Ground-state bootstrap of a Kerr oscillator with one- and two-photon driving

A bosonic mode a has, with no cut-off on the number of quanta,
  H = 0.25a†³a³ − 0.5a†²a² − a†a + (a† + a) − 0.25(a†² + a²) − 0.25(a†²a + a†a²).
Bound its lowest eigenvalue E₀ on both sides.

Bounds, including derived ones, are rounded outwards (lower ones down, upper ones up). Widths and growth factors come from the printed numbers.

Means are taken in a ground state, averaged over complex conjugation, so they are real. The equation of motion is
  [a, H] = 0.75a†²a³ − a†a² − 0.5a†a − 0.25a² − 0.5a† − a + 1
For y(m, n) = ⟨a†ᵐaⁿ⟩, stationarity is the recursion
  0.75(m − n) y(m + 2, n + 2) + 0.25(m − n)(3m + 3n − 7) y(m + 1, n + 1) − 0.25(m − 2n) y(m + 1, n) − 0.25(2m − n) y(m, n + 1) + 0.5n y(m + 1, n − 1) + 0.25(m − n)(m² + mn + n² − 5m − 5n) y(m, n) − 0.5m y(m − 1, n + 1) + 0.25n(n − 5) y(m, n − 1) − 0.25m(m − 5) y(m − 1, n) + 0.25n(n − 1) y(m, n − 2) − 0.25m(m − 1) y(m − 2, n) = 0
Some of its first cases, as ⟨[O, H]⟩ = 0, are
  O = a: 0.75⟨a†²a³⟩ − ⟨a†a²⟩ − 0.25⟨a²⟩ − 0.5⟨a†a⟩ − 1.5⟨a⟩ + 1 = 0
  O = a²: 1.5⟨a†²a⁴⟩ − 0.5⟨a†a³⟩ − 0.5⟨a³⟩ − ⟨a†a²⟩ − 3⟨a²⟩ − ⟨a†a⟩ + 1.5⟨a⟩ − 0.5 = 0
  O = a†a²: 0.75⟨a†³a⁴⟩ + 0.5⟨a†²a³⟩ − 0.75⟨a†²a²⟩ + 0.5⟨a³⟩ − 3⟨a†a²⟩ − ⟨a²⟩ + 1.5⟨a†a⟩ − 0.5⟨a⟩ = 0
  O = a³: 2.25⟨a†²a⁵⟩ + 1.5⟨a†a⁴⟩ − 0.75⟨a⁴⟩ − 1.5⟨a†a³⟩ − 4.5⟨a³⟩ − 1.5⟨a†a²⟩ + 1.5⟨a²⟩ − 1.5⟨a⟩ = 0
No operator lowers the ground energy, so ⟨O†[H, O]⟩ ≥ 0:
  O = a: −0.75⟨a†³a³⟩ + ⟨a†²a²⟩ + 0.75⟨a†a²⟩ + 0.5⟨a²⟩ + ⟨a†a⟩ − ⟨a⟩ ≥ 0
  O = a†: 0.75⟨a†³a³⟩ + 1.25⟨a†²a²⟩ − 0.75⟨a†a²⟩ − 0.5⟨a²⟩ − 3⟨a†a⟩ − 1 ≥ 0
  O = a†a: 0.25⟨a†a²⟩ + ⟨a²⟩ − ⟨a⟩ ≥ 0
  O = a²: −1.5⟨a†⁴a⁴⟩ + 0.5⟨a†³a³⟩ + 1.5⟨a†²a³⟩ + ⟨a†a³⟩ + 3⟨a†²a²⟩ − 1.5⟨a†a²⟩ + 0.5⟨a²⟩ ≥ 0
  O = a†²: 1.5⟨a†⁴a⁴⟩ + 11.5⟨a†³a³⟩ − 1.5⟨a†²a³⟩ − ⟨a†a³⟩ + 12⟨a†²a²⟩ − 5.5⟨a†a²⟩ − 2.5⟨a²⟩ − 15⟨a†a⟩ − 2⟨a⟩ − 6 ≥ 0

For a short certificate, H equals −5.93 + v†Gv, where the positive pivots of G's Gaussian elimination show that it is a sum of squares:
  v = (a†a², a², a†a, a, a†, 1), G = [0.25, −0.096, 0.096, −0.607, −0.0457, −0.165; −0.096, 0.073, 0.0457, 0.212, 0, −0.303; 0.096, 0.0457, 0.391, −0.3744, −0.0186, −1.48; −0.607, 0.212, −0.3744, 1.5398, 0.0987, 0.94; −0.0457, 0, −0.0186, 0.0987, 0.0292, 0.0786; −0.165, −0.303, −1.48, 0.94, 0.0786, 5.9008], pivots ≈ 0.25, 0.036, 0.17, 0.0013, 0.0029, 0.031
So E₀ ≥ −5.93.

By themselves, squares O†O with O above degree 3 add nothing, since their leading terms can't cancel. They count in the rows that impose both ⟨O†O⟩ ≥ 0 and ⟨O†[H, O]⟩ ≥ 0. The table has the least and greatest ⟨H⟩ that the constraints allow, for all O up to a degree, from exactly checked semidefinite duals. The width between them is relative to 1.34, the best upper bound's gain over the best coherent state, whose energy is about −4.419.

constraints | free moments | lower | upper | width | seconds
squares only | 15 | −5.776 | none | — | 0.02
both, degree 3 | 17 | −5.775 | −3.71 | 1.5 | 0.06
both, degree 4 | 22 | −5.772 | −4.44 | 0.99 | 0.1
both, degree 5 | 27 | −5.75975934 | −5.75975923 | 8.2×10⁻⁸ | 0.2

A trial state with 70 oscillator states gives E₀ ≤ −5.75975933. With constraints left out at degree 4, each bound's distance from the opposite end of the best interval, [−5.75975934, −5.75975933], grows by the factor in brackets:

restriction | lower | upper
O above degree 3 only annihilates | −5.773 (×1.1) | −3.76 (×1.5)
O above degree 3 has at most one creation operator | −5.772 (×1.0) | −3.76 (×1.5)
⟨O†[H, O]⟩ ≥ 0 only to degree 3, stationarity kept | −5.772 (×1.0) | −3.80 (×1.5)
⟨O†O⟩ only to degree 3 | −5.773 (×1.1) | −4.29 (×1.1)

With ⟨H⟩ at most the trial state's energy, the constraints bound other means, beside uncertified values.

mean of | certified at degree 4 | an optimum with squares only
a†a | [2.940, 3.004] | 2.98
a†²a² | [6.39, 6.73] | 6.58
a† + a | [−3.06, −2.83] | −2.90
a†² + a² | [3.21, 3.35] | 3.31

The best coherent state, rounded to a = −1.4, gives E₀ ≤ −4.406. On the Fock states |1⟩, |2⟩, |3⟩, |4⟩, |5⟩,
  H = [−1, 0.75√2, −0.25√6, 0, 0; 0.75√2, −3, 0.5√3, −0.5√3, 0; −0.25√6, 0.5√3, −4.5, 0.5, −0.5√5; 0, −0.5√3, 0.5, −4, 0; 0, 0, −0.5√5, 0, 0],
and the vector (0.27, −0.62, 1, −0.6, 0.2) gives E₀ ≤ −5.716. The ratio ⟨a†²a²⟩/⟨a†a⟩² is in [0.708, 0.779], so the number distribution is narrower than Poisson's.